Temple and Schur bounds for Mn₄ as a cubane

Sites 1, 2, 3 are Mn³⁺ (s = 2); site 4 is Mn⁴⁺ (s = 3/2). H = Σ J Sᵢ·Sⱼ over 6 bonds (model values, cm⁻¹):
J = 40 on 1–4
J = 34 on 3–4
J = 30 on 2–4
J = 9 on 2–3
J = 4 on 1–2, 1–3
Bound E(S), the lowest energy of total spin S, and find the ground state's spin.

Bounds are rounded outwards (lower ones down, upper ones up), and the squared elements w and the terms of Schur's sum are rounded up. Errors and differences come from the printed numbers.

With S(…) summing spins, H is H₀ = 9 S₂·S₃ + 4 S₁·S(2,3) + 34 S(1,2,3)·S₄ plus V = 6 S₁·S₄ − 4 S₂·S₄. If S(2,3) and S(1,2,3) have spins a and b, H₀ has Kambe's levels ε = 2.5 a(a+1) − 15 b(b+1) + 17 S(S+1) − 129.75. Piece by piece,
  6 S₁·S₄ ≥ −6×(3/2)×(2 + 1) = −27
  −4 S₂·S₄ ≥ −4×2×(3/2) = −12
So V ≥ −27 − 12 = −39.

By Weyl, a sector's nth level is at least its nth ε − 39; ρ is this bound for n = 2. Its first Kambe state has ⟨H⟩ = η ≥ E, where each bond of V adds J × projection factors × the dot product of the groups it joins. V's squared elements w to other states follow from 6j symbols, and only nonzero ones are listed. Temple gives E ≥ η − Σw/(ρ − η) if η < ρ. The Schur complement gives E ≥ L if L < ρ and Σ w/(ε − 39 − L) ≤ η − L.

S = 9/2, 10 multiplets: (a, b) = (4, 6) at ε = −289, (3, 5) at −129, (4, 5) at −109, (2, 4) at 6, …
  η = −289 + 6×(1/3)×(−21/2) − 4×(1/3)×(−21/2) = −296, and ρ = −168.
  To (3, 5) at −129: w = 4²×117/88 < 21.273
  To (4, 5) at −109: w = (2×6 + 4)²×39/88 < 113.46
  Temple: E ≥ −296 − 134.733/128 ≥ −297.053.
  Schur: L = −296.927 works, as 21.273/128.927 + 113.46/148.927 ≤ 0.16501 + 0.76185 = 0.92686 ≤ 0.927.

S = 7/2, 14 multiplets: (a, b) = (3, 5) at ε = −282, (4, 5) at −262, (2, 4) at −147, (3, 4) at −132, …
  η = −282 + 6×(2/5)×(−9) − 4×(3/10)×(−9) = −292.8, and ρ = −301.
  To (4, 5) at −262: w = 4²×27/100 = 4.32
  To (2, 4) at −147: w = 4²×11/5 = 35.2
  To (3, 4) at −132: w = (2×6 + 4)²×77/200 = 98.56
  To (4, 4) at −112: w = 4²×1/200 = 0.08
  Temple fails, as η ≥ ρ.
  Schur: L = −301.561 works, as 4.32/0.561 + 35.2/115.561 + 98.56/130.561 + 0.08/150.561 ≤ 7.7006 + 0.3047 + 0.7549 + 0.0006 = 8.7608 ≤ 8.761.

S = 5/2, 15 multiplets: (a, b) = (2, 4) at ε = −266, (3, 4) at −251, (4, 4) at −231, (1, 3) at −156, …
  η = −266 + 6×(1/2)×(−15/2) − 4×(1/4)×(−15/2) = −281, and ρ = −290.
  To (3, 4) at −251: w = 4²×45/56 < 12.86
  To (1, 3) at −156: w = 4²×81/32 = 40.5
  To (2, 3) at −146: w = (2×6 + 4)²×135/448 < 77.15
  To (3, 3) at −131: w = 4²×9/392 < 0.3674
  Temple fails, as η ≥ ρ.
  Schur: L = −291.392 works, as 12.86/1.392 + 40.5/96.392 + 77.15/106.392 + 0.3674/121.392 ≤ 9.2386 + 0.4202 + 0.7252 + 0.0031 = 10.3871 ≤ 10.392.

Diagonalization certifies −296.74529 ≤ E(9/2) ≤ −296.74528. Errors from that upper end, relative to η − E ≈ −296 + 296.74528 = 0.74528, with Schur and Ritz keeping the lowest Kambe states exactly:
  Weyl: ≥ −328 (4194%)
  Temple: ≥ −297.053 (41%)
  1 state: ≥ −296.927 (24%), ≤ −296 (100%)
  2 states: ≥ −296.898 (20%), ≤ −296.131 (82%)
  3 states: ≥ −296.74590 (0.083%), ≤ −296.7406 (0.63%)
  5 states: ≥ −296.74567 (0.052%), ≤ −296.7423 (0.40%)
  9 states: ≥ −296.74529 (<0.01%), ≤ −296.74528 (<0.01%)
Second-order perturbation theory, −296 − 21.273/160 − 113.46/180 ≈ −296.763, is too low by 2.4% of η − E.

For other spins Weyl gives E(3/2) ≥ −280 from (1, 3), E(1/2) ≥ −246 from (0, 2), E(11/2) ≥ −141 from (4, 6), and no less for the rest. That leaves S = 7/2 and 9/2 open. With every sector diagonalized, E(9/2) ≤ −296.74528 and any other spin has E ≥ −293.8783, so 9/2 is lowest, by at least 2.86698 cm⁻¹.